A strict-correlation bound on the ground state of four electrons hopping on 10 sites of a triangular lattice

A finite lattice model has four spin-polarized electrons, at most one per site. Along two unit vectors at 60°, the sites are A (2,0), B (1,1), C (2,1), D (3,1), E (0,2), F (1,2), G (2,2), H (3,2), J (1,3), K (2,3):

    A
   B C D
  E F G H
     J K

The softened Coulomb pair energy 120/√(r² + 1) is rounded to w = 85, 60, 54, 42, 38 at squared distances r² = 1, 3, 4, 7, 9. An attraction −w to each of D and G (−120 on the site itself) gives the rounded site energies v = A −114, B −114, C −170, D −205, E −96, F −145, G −205, H −170, J −139, K −145. With n_i counting the particles on site i, the Hamiltonian is Ĥ = T + Σ v_i n_i + W, where W is the total repulsion and T hops with amplitude −t = −5 along the bonds AB, AC, BC, BE, BF, CD, CF, CG, DG, DH, EF, FG, FJ, GH, GJ, GK, HK, JK. E₀ is its lowest eigenvalue.

Bounds are rounded outwards (lower ones down, upper ones up). Gaps come from the printed numbers.

The pair energies are
   B  C  D  E  F  G  H  J  K
A 85 85 60 54 60 54 42 42 38
B    85 54 85 85 60 42 54 42
C       85 60 85 85 60 60 54
D          42 60 85 85 54 60
E             85 54 38 60 42
F                85 54 85 60
G                   85 85 85
H                      60 85
J                         85

Upper bounds. Without hopping, a best configuration (list of occupied sites) is ADGK, with repulsion 60 + 54 + 38 + 85 + 60 + 85 = 382 and site energy −669, so E₀ ≤ −287. A trial vector from diagonalizing 210 states gives E₀ ≤ −305.31, with ⟨n⟩ = A 0.37, B 0.35, C 0.14, D 0.98, E 0.13, F 0.11, G 0.56, H 0.79, J 0.34, K 0.23. Gaps are relative to the 18.31 that hopping gains.

Lower bounds. For any potential u, Ĥ = (T + Σ (v_i + u_i) n_i) + (W − Σ u_i n_i). The first part describes free fermions, and is at least the sum of its lowest filled levels, which are rounded down here. The second is classical, and is at least its minimum over the 210 configurations.
1. Take u = 0. The filled levels sum to −213.18 − 200.69 − 171.64 − 168.64 = −754.15. The classical minimum is 296, at ADEK (tied with AEHJ). So E₀ ≥ −458.15 (gap 835%).
2. Take u = −v, which leaves bare hopping. The filled levels sum to −19.99 − 11.43 − 5.97 − 1.48 = −38.87. The classical minimum is 382 − 669 = −287, at ADGK (tied with DEGH). So E₀ ≥ −325.87 (gap 112%).
3. Take the mean field of the trial occupations, Σ_{j≠i} w_ij ⟨n_j⟩, rounded and shifted: u = (2, 12, 90, 13, 0, 68, 69, 21, 28, 52). The filled levels sum to −193.40 − 150.62 − 136.40 − 115.80 = −596.22. The classical minimum is 398 − 231 = 167, at CFHK. So E₀ ≥ −429.22 (gap 677%).
4. Maximize over u, which is Kohn–Sham theory with the strictly correlated functional, and round: u = (15, 20, 76, 83, 0, 58, 101, 68, 40, 45). The filled levels sum to −127.00 − 113.30 − 108.24 − 101.06 = −449.60. The classical minimum is 361 − 224 = 137, at ADFH (tied with ADFK, ADHJ, BDGK, CDHJ, CEGH and DEGH). So E₀ ≥ −312.60 (gap 40%).

Before u is rounded, mixtures of the free ground states and of the classical minima share one density, A 0.41, B 0.30, C 0.22, D 0.96, E 0.11, F 0.17, G 0.42, H 0.68, J 0.42, K 0.32 (uncertified; rounding makes them total 4.01). The determinant of the filled levels is itself a trial state, with energy at most −299.8. The gap of 7.29 has two sources: the trial vector lies 2.64 above step 4's sum of levels and 4.65 above its classical minimum. Eight of the vector's likeliest configurations are
configuration | repulsion W | Σu | W − Σu above its minimum | probability
BDGH | 54 + 60 + 42 + 85 + 85 + 85 = 411 | 272 | 2 | 0.155
ADHJ | 60 + 42 + 42 + 85 + 54 + 60 = 343 | 206 | 0 | 0.120
ADGH | 60 + 54 + 42 + 85 + 85 + 85 = 411 | 267 | 7 | 0.109
BDHJ | 54 + 42 + 54 + 85 + 54 + 60 = 349 | 211 | 1 | 0.094
DEGH | 42 + 85 + 85 + 54 + 38 + 85 = 389 | 252 | 0 | 0.075
CDHJ | 85 + 60 + 60 + 85 + 54 + 60 = 404 | 267 | 0 | 0.057
BDGK | 54 + 60 + 42 + 85 + 60 + 85 = 386 | 249 | 0 | 0.056
ADGK | 60 + 54 + 38 + 85 + 60 + 85 = 382 | 244 | 1 | 0.054

Changing the hopping, with u optimized anew and each gap relative to that hopping's gain:
t | E₀ ≥, with u = 0 | E₀ ≥, best u | E₀ ≤ | gap
2 | −454.7 | −294.42 | −291.07 | 82%
5 | −458.2 | −312.60 | −305.31 | 40%
15 | −489.5 | −382.09 | −367.98 | 17%
50 | −712.7 | −642.61 | −621.61 | 6.3%
200 | −1853.4 | −1796.15 | −1778.64 | 1.2%